Free energy of the spin-½ XXZ model on the dice lattice at T = 4

The infinite dice lattice has sites A, B and C in each cell (x,y). The bonds are A–B, A–B(−1,0), A–B(0,−1), B–C, B–C(−1,0), B–C(0,−1) and their translates, where a bare letter means cell 0. Each site has Pauli matrices X, Y, Z, and H is the sum of −XᵢXⱼ − YᵢYⱼ − (1/2) ZᵢZⱼ over bonds. Bound f = −T ln tr e^(−H/T) per site.

Bounds are rounded outwards (lower ones down, upper ones up). Gaps and their scale Δ come from the printed numbers, and Δ is rounded up.

Cover the lattice with copies of a tile of N sites. The product of their Gibbs states gives Nf ≤ −T ln tr e^(−H_tile/T) + ⟨cut bonds⟩ (Gibbs–Bogoliubov). For a lower bound, put bonds related by H's symmetries in one class, and divide each coupling in the tile by the share of its class that the tiles keep. H is then the mean of that tiling's symmetric images, and as f is concave in H, Nf is at least the scaled tile's free energy.

The tile 1 = A, 2 = B, 3 = C has these levels, with Sᶻ = ΣZᵢ/2.
Sᶻ = ±1/2: on ↑↑↓, ↑↓↑, ↓↑↑, [0, −2, 0; −2, 1, −2; 0, −2, 0] gives (1 − √33)/2, 0, (1 + √33)/2
Sᶻ = ±3/2: −1
The trace is 2e^(0.5931) + 2e^(1/4) + 2 + 2e^(−0.843) ≈ 9.048, and the cut bonds average zero, so f ≤ −2.9367. Scaling 1–2, 2–3 by 3 makes the trace 2e^(1.7792) + 2e^(3/4) + 2 + 2e^(−2.53) ≈ 18.244, so f ≥ −3.8718.

These are the bounds from the most compact tiles found, with times that leave out that search.
N | bonds kept | f ≥ | f ≤ | time
3 | 2 of 6 | −3.8718 | −2.9367 | 0.02 s
6 | 6 of 12 | −3.6156 | −3.0178 | 0.02 s
9 | 11 of 18 | −3.5078 | −3.0732 | 0.08 s
12 | 16 of 24 | −3.4592 | −3.1002 | 3 s

Now order the sites by y, then x, then letter. Give each a shield, a few earlier sites, and let h be its bonds to earlier sites. By strong subadditivity, f is at least the mean over sites of ⟨h⟩ − T[S(site and shield) − S(shield)]. Each term alone is at least −T ln λmax(R), where R is e^(−h/T) traced over the site.
A has the earlier neighbours B(−1,0), B(0,−1), and R has eigenvalues 2.000, 2.284 (×2), 2.480. Its shield then grows by C(−1,0), C(0,−1), B(1,−1).
B has the earlier neighbours A, C(−1,0), C(0,−1), and R has eigenvalues 2.128 (×4), 2.469 (×2), 2.879 (×2). Its shield then grows by B(1,−1), C(1,−1).
C has the earlier neighbour B, and R = 2.128. Its shield then grows by C(1,−1), B(2,−1), B(1,−1), C(2,−1).
So −(4/3) ln(2.480 × 2.879 × 2.128) gives f ≥ −3.63. The Markov entropy decomposition instead minimizes that mean over density matrices that agree wherever their images under H's symmetries overlap, with shields grown to k sites. Its gap to the best tiling's f ≤ −3.1002 is given relative to Δ = 0.512, the most that the best lower bound lets f lie below −T ln 2.
k | unknown averages | f ≥ | gap/Δ | time
1 | 16 | −3.4780 | 74% | 0.1 s
2 | 18 | −3.4113 | 61% | 0.1 s
3 | 44 | −3.3563 | 50% | 0.2 s
4 | 130 | −3.2851 | 36% | 0.5 s
5 | 639 | −3.2836 | 36% | 3 s

These are some uncertified averages in the density matrices that attain those bounds, with a dash where none of them holds the sites.
average | k = 1 | k = 2 | k = 5
⟨XX⟩ on A, B | 0.311 | 0.287 | 0.231
⟨ZZ⟩ on A, B | 0.033 | 0.042 | 0.056
⟨XX⟩ on B(−1,0), B(0,−1) | 0.548 | 0.541 | 0.120
⟨XX⟩ on A, C(−1,0) | 0.535 | 0.422 | 0.111
⟨XX⟩ on C(−1,0), C(0,−1) | 0.535 | 0.211 | 0.076
⟨XX⟩ on B, C(1,−1) | – | 0.461 | 0.070

With translations as the only lattice symmetry, k = 4 gives −3.3043. For comparison, the high-temperature series −T ln 2 − (9/4)T⁻¹ + T⁻² + (57/32)T⁻³ is no bound. It is set beside the bounds on f here.
T | k = 4 ≥ | tiles ≤ | series
16 | −11.228 | −11.181 | −11.227
8 | −5.813 | −5.721 | −5.807
4 | −3.286 | −3.100 | −3.245
2 | −2.342 | −1.955 | −2.039
1 | −2.161 | −1.567 | −0.162